Handy–Bessis bounds for a superconducting island with Josephson energy −20 cos φ − 3 cos 2φ − 2.4 sin 2φ

A superconducting island has H = 4n² + V in units of its charging energy e²/2C, with V = −20 cos φ − 3 cos 2φ − 2.4 sin 2φ. The phase φ has period 2π, and n = −i d/dφ counts Cooper pairs, with no cut-off. V has a local minimum of −23.4 at φ ≈ 0.145; a local maximum of 18.1 at φ ≈ 2.75. Bound the lowest level, E₀.

Bounds, including derived ones, are rounded outwards (lower ones down, upper ones up). Widths come from the printed numbers.

The lowest state has no node, so cₜ = ∫ψ cos tφ dφ and sₜ = ∫ψ sin tφ dφ are the moments of a positive measure. For a test function h, (H − E)h = R with
  R = −4h″ + (−20 cos φ − 3 cos 2φ − 2.4 sin 2φ − E)h.
At E = E₀, ∫Rψ dφ = 0. Taking h = cos tφ and sin tφ gives
  −1.5cₜ₊₂ − 10cₜ₊₁ + [4t² − E]cₜ − 10cₜ₋₁ − 1.5cₜ₋₂ − 1.2sₜ₊₂ + 1.2sₜ₋₂ = 0
  1.2cₜ₊₂ − 1.2cₜ₋₂ − 1.5sₜ₊₂ − 10sₜ₊₁ + [4t² − E]sₜ − 10sₜ₋₁ − 1.5sₜ₋₂ = 0
With c₀ = 1, in terms of E, c₁, s₁ and c₂,
  s₂ = (−5E − 100c₁ − 15c₂)/12
  s₃ = (−1200 + 625E + 12620c₁ − 120Ec₁ + 681s₁ − 150Es₁ + 675c₂)/369
  c₃ = (−1500 − 500E − 9481c₁ − 150Ec₁ − 840s₁ + 120Es₁ − 3000c₂)/369
  s₄ = (770480 − 157000E + 5125E² − 3416800c₁ + 182500Ec₁ − 126000s₁ + 18000Es₁ + 486440c₂ + 5535Ec₂)/30258
  c₄ = (260037 + 598400E − 6150E² + 11572000c₁ − 96000Ec₁ + 840000s₁ − 120000Es₁ + 2360400c₂ − 36900Ec₂)/45387

Their Toeplitz matrix must be positive. Where that fails, some h has R > 0, which the integral above forbids at E₀. At E = −18,
  h = 2.04 + cos 2φ + 0.3 sin 2φ
  h″ = −4 cos 2φ − 1.2 sin 2φ
  R = 34.86 − 50.8 cos φ − 3 sin φ + 27.88 cos 2φ + 5.304 sin 2φ − 10 cos 3φ − 3 sin 3φ − 1.14 cos 4φ − 1.65 sin 4φ
R is positive, with minimum 0.20 at φ ≈ 0.144. As h > 0 too, the local energy E + R/h exceeds E, and E₀ > −18 (Barta).
At E = −15.9,
  h = 27.1 + 30 cos φ + 2.4 sin φ + 16 cos 2φ + 5 sin 2φ + 3 cos 3φ + 0.6 sin 3φ + cos 4φ + sin 4φ
  h″ = −30 cos φ − 2.4 sin φ − 64 cos 2φ − 20 sin 2φ − 27 cos 3φ − 5.4 sin 3φ − 16 cos 4φ − 16 sin 4φ
  R = 100.89 − 158.1 cos φ − 31.94 sin φ + 96.4 cos 2φ + 64.16 sin 2φ − 56.42 cos 3φ − 68.46 sin 3φ + 31.9 cos 4φ + 47.2 sin 4φ − 13.78 cos 5φ − 14.5 sin 5φ − 0.3 cos 6φ − 2.7 sin 6φ
R is positive, with minimum 0.31 at φ ≈ 0.0613. Also h > 0, so E₀ > −15.9.
At E = −10,
  h = −0.4 − 2 cos φ − cos 2φ − 0.2 sin 2φ
  h″ = 2 cos φ + 4 cos 2φ + 0.8 sin 2φ
  R = 17.74 − 7 cos φ + 4.4 sin φ − 4.8 cos 2φ − 4.24 sin 2φ + 13 cos 3φ + 4.4 sin 3φ + 1.26 cos 4φ + 1.5 sin 4φ
R is positive, with minimum 0.35 at φ ≈ −0.792. Here h changes sign at φ ≈ −1.29 and 1.36. Kept only where h < 0, so that hR < 0, the test function is a trial state of energy below E, so E₀ < −10.
At E = −15.5,
  h = −22.5 − 40 cos φ − 3 sin φ − 15 cos 2φ − 4.3 sin 2φ − 4 cos 3φ − sin 3φ − cos 4φ − sin 4φ
  h″ = 40 cos φ + 3 sin φ + 60 cos 2φ + 17.2 sin 2φ + 36 cos 3φ + 9 sin 3φ + 16 cos 4φ + 16 sin 4φ
  R = 78.91 − 109.2 cos φ + 24.7 sin φ + 37.7 cos 2φ − 41.15 sin 2φ + 10.4 cos 3φ + 54 sin 3φ − 22.16 cos 4φ − 45.05 sin 4φ + 14.8 cos 5φ + 16.3 sin 5φ + 0.3 cos 6φ + 2.7 sin 6φ
R is positive, with minimum 0.35 at φ ≈ 0.591. Here h changes sign at φ ≈ −1.96 and 2.00, so E₀ < −15.5.
The table has the best bounds found as more moments are used, each with an exactly checked h. Diagonalization guides the search for E. The interval's width is relative to the first excitation energy, E₁ − E₀ ≈ 13.9.

moments up to | matrix size | E₀ | width | seconds
harmonic 2 | 3 | [−23.4, 18.3] | 3.0 | 0.02
harmonic 4 | 5 | [−17.6, −10.8] | 0.49 | 0.04
harmonic 6 | 7 | [−15.85, −15.53] | 0.023 | 0.04
harmonic 8 | 9 | [−15.7036, −15.6964] | 5.2×10⁻⁴ | 0.08
harmonic 10 | 11 | [−15.700111, −15.700022] | 6.4×10⁻⁶ | 0.08
harmonic 12 | 13 | [−15.7000670, −15.7000663] | 5.0×10⁻⁸ | 0.1

Let E* be the lowest level for V = −10 cos φ − 3 cos 2φ − 2.4 sin 2φ. With test functions h,
  R = −4h″ + (−10 cos φ − 3 cos 2φ − 2.4 sin 2φ − E)h
  −1.5cₜ₊₂ − 5cₜ₊₁ + [4t² − E]cₜ − 5cₜ₋₁ − 1.5cₜ₋₂ − 1.2sₜ₊₂ + 1.2sₜ₋₂ = 0
  1.2cₜ₊₂ − 1.2cₜ₋₂ − 1.5sₜ₊₂ − 5sₜ₊₁ + [4t² − E]sₜ − 5sₜ₋₁ − 1.5sₜ₋₂ = 0
  s₂ = (−5E − 50c₁ − 15c₂)/12
  s₃ = (−1200 + 625E + 6490c₁ − 240Ec₁ + 1362s₁ − 300Es₁ + 675c₂)/738
  c₃ = (−750 − 250E − 1981c₁ − 150Ec₁ − 840s₁ + 120Es₁ − 1500c₂)/369
At E = −9.4,
  h = 3.2 + cos 2φ + 0.6 sin 2φ
  h″ = −4 cos 2φ − 2.4 sin 2φ
  R = 27.86 − 37 cos φ − 3 sin φ + 15.8 cos 2φ + 7.56 sin 2φ − 5 cos 3φ − 3 sin 3φ − 0.78 cos 4φ − 2.1 sin 4φ
R is positive, with minimum 0.51 at φ ≈ 0.131. Also h > 0, so E* > −9.4.
At E = −3,
  h = −1 − 3 cos φ − cos 2φ − 0.4 sin 2φ
  h″ = 3 cos φ + 4 cos 2φ + 1.6 sin 2φ
  R = 13.98 − 1.5 cos φ + 5.6 sin φ − cos 2φ − 5.2 sin 2φ + 9.5 cos 3φ + 5.6 sin 3φ + 1.02 cos 4φ + 1.8 sin 4φ
R is positive, with minimum 1.7 at φ ≈ −2.81. Here h changes sign at φ ≈ ±1.57, so E* < −3.
Moments up to harmonic 12 put E* in [−7.2606124, −7.2606119], and E* − E₀ in [8.4394539, 8.4394551].